An exciton in a polarizable monolayer in a magnetic field

The Rytova–Keldysh attraction with screening length r₀ = 0.5 is v = ∫₀^∞ e^(−t) dt/√(r² + 0.25t²). In excitonic units the relative motion in the continuum plane has H = −½∇² + V, with V = −v + 0.0002r² for equal masses and zero pseudomomentum in a field B = 0.04. Enclose E, the lowest level with angular momentum m = 2.

Bounds are rounded outwards (lower ones down, upper ones up), and coefficients so as to lower each tangent and raise the parabola. Gaps and percentages come from the printed numbers.

On radial functions, with measure r dr, H = −½(d²/dr² + (1/r)d/dr) + 2/r² + V. Near 0, v ≈ 2 ln(0.5615/r) + 4r, and far out v ≈ 1/r − 0.25/r³. Since V ≥ −1/r, the Coulomb level with no nodes, n = 5/2, gives E ≥ −1²/(2·2.5²) = −2/25. V is convex in 1/r, so it lies above its tangent at r = 5.8, 0.0178 − 1.058/r. Hence E ≥ 0.0178 − 1.058²/(2·2.5²) ≥ −0.0718. V is concave in r², so it lies below the parabola −0.191 + 0.001242r² that touches at r = 7.8. Its frequency is ω = √0.002484, so E ≤ −0.191 + 3ω ≤ −0.0414.

The positive function ψ = r² (r + 4.1)^(0.697) exp(−0.49r) has
  Hψ/ψ = V − 0.12005 + 0.8/r + 0.76653/(r + 4.1) + 0.1055955/(r + 4.1)².
Interval arithmetic shows that this exceeds −0.0685 everywhere, so by Barta's theorem E does too.
Some values, each from the unrounded v:
r | r·v | V | tangent | parabola | Hψ/ψ
0.2 | 0.538 | −2.69 | −5.27 | −0.191 | 1.37
0.7 | 0.822 | −1.17 | −1.49 | −0.190 | 0.0125
2 | 0.955 | −0.477 | −0.511 | −0.186 | −0.0681
3 | 0.977 | −0.324 | −0.335 | −0.180 | −0.0671
5 | 0.991 | −0.193 | −0.194 | −0.160 | −0.0677
7 | 0.995 | −0.132 | −0.133 | −0.130 | −0.0682
10 | 0.998 | −0.0798 | −0.0880 | −0.0668 | −0.0649
20 | 0.999 | 0.0300 | −0.0351 | 0.306 | −0.0180
30 | 1.00 | 0.147 | −0.0175 | 0.927 | 0.0759

Temple's E ≥ ⟨H⟩ − variance/(ρ − ⟨H⟩) needs a floor ρ under all but one level of m = 2. The tangent at r = 9.5, with n = 7/2, gives 0.0535 − 1.335²/(2·3.5²) ≥ −0.0193. That is used as ρ. The trial φ = r² (1 + 0.56r)exp(−0.56r) has Hφ = r² (0.9408 − 0.087808r)exp(−0.56r) + Vφ, so ⟨H⟩ ≈ 0.09408 − 0.17086 + 0.01033 = −0.06645, the first term being kinetic, with variance 9.94e-5. Subtracting 9.94e-5/0.0472 gives E ≥ −0.0686.

Lehmann's and Ritz's bounds from r² (1 + αr)exp(−αr), with a geometric sequence of α chosen afresh in each row. The moments (uncertified) are Ritz's, and the variance is that of the mixture with the highest Temple bound. Gaps are relative to the last ⟨v⟩.
functions | first α | ratio | ⟨r⟩ | ⟨v⟩ | variance | lower | upper | gap/⟨v⟩ | seconds, given the α
1 | 0.56 | – | 6.73 | 0.171 | 9.9e-5 | −0.0686 | −0.0664 | 0.013 | 0.009
2 | 0.54 | 2 | 6.82 | 0.171 | 1.1e-5 | −0.06679 | −0.06655 | 0.0014 | 0.009
3 | 0.54 | 2 | 6.83 | 0.170 | 3.9e-6 | −0.066639 | −0.066555 | 4.9e-4 | 0.01
5 | 0.6 | 1.3 | 6.76 | 0.171 | 8.8e-7 | −0.066611 | −0.066596 | 8.8e-5 | 0.01
8 | 0.5 | 1.2 | 6.76 | 0.171 | 5.7e-8 | −0.0665996 | −0.0665983 | 7.6e-6 | 0.02
12 | 0.4 | 1.2 | 6.76 | 0.171 | 2.7e-9 | −0.066598403 | −0.066598346 | 3.3e-7 | 0.03

So −0.066598403 ≤ E ≤ −0.066598346. Half of the variance comes from r < 1.5 with one function, and from r < 0.32 with 12. Relative to ⟨v⟩, the earlier lower bounds fall short of the best upper one by 7.8% (Coulomb), 3.0% (tangent) and 1.1% (Barta).

Varying r₀:
r₀ | tangent | parabola | lower | upper
0.175 | −0.0729 | −0.0419 | −0.06841 | −0.06839
0.35 | −0.0723 | −0.0417 | −0.06758 | −0.06756
0.5 | −0.0718 | −0.0414 | −0.06660 | −0.06659
0.7 | −0.0708 | −0.041 | −0.06509 | −0.06507
1.4 | −0.0664 | −0.0386 | −0.05912 | −0.05911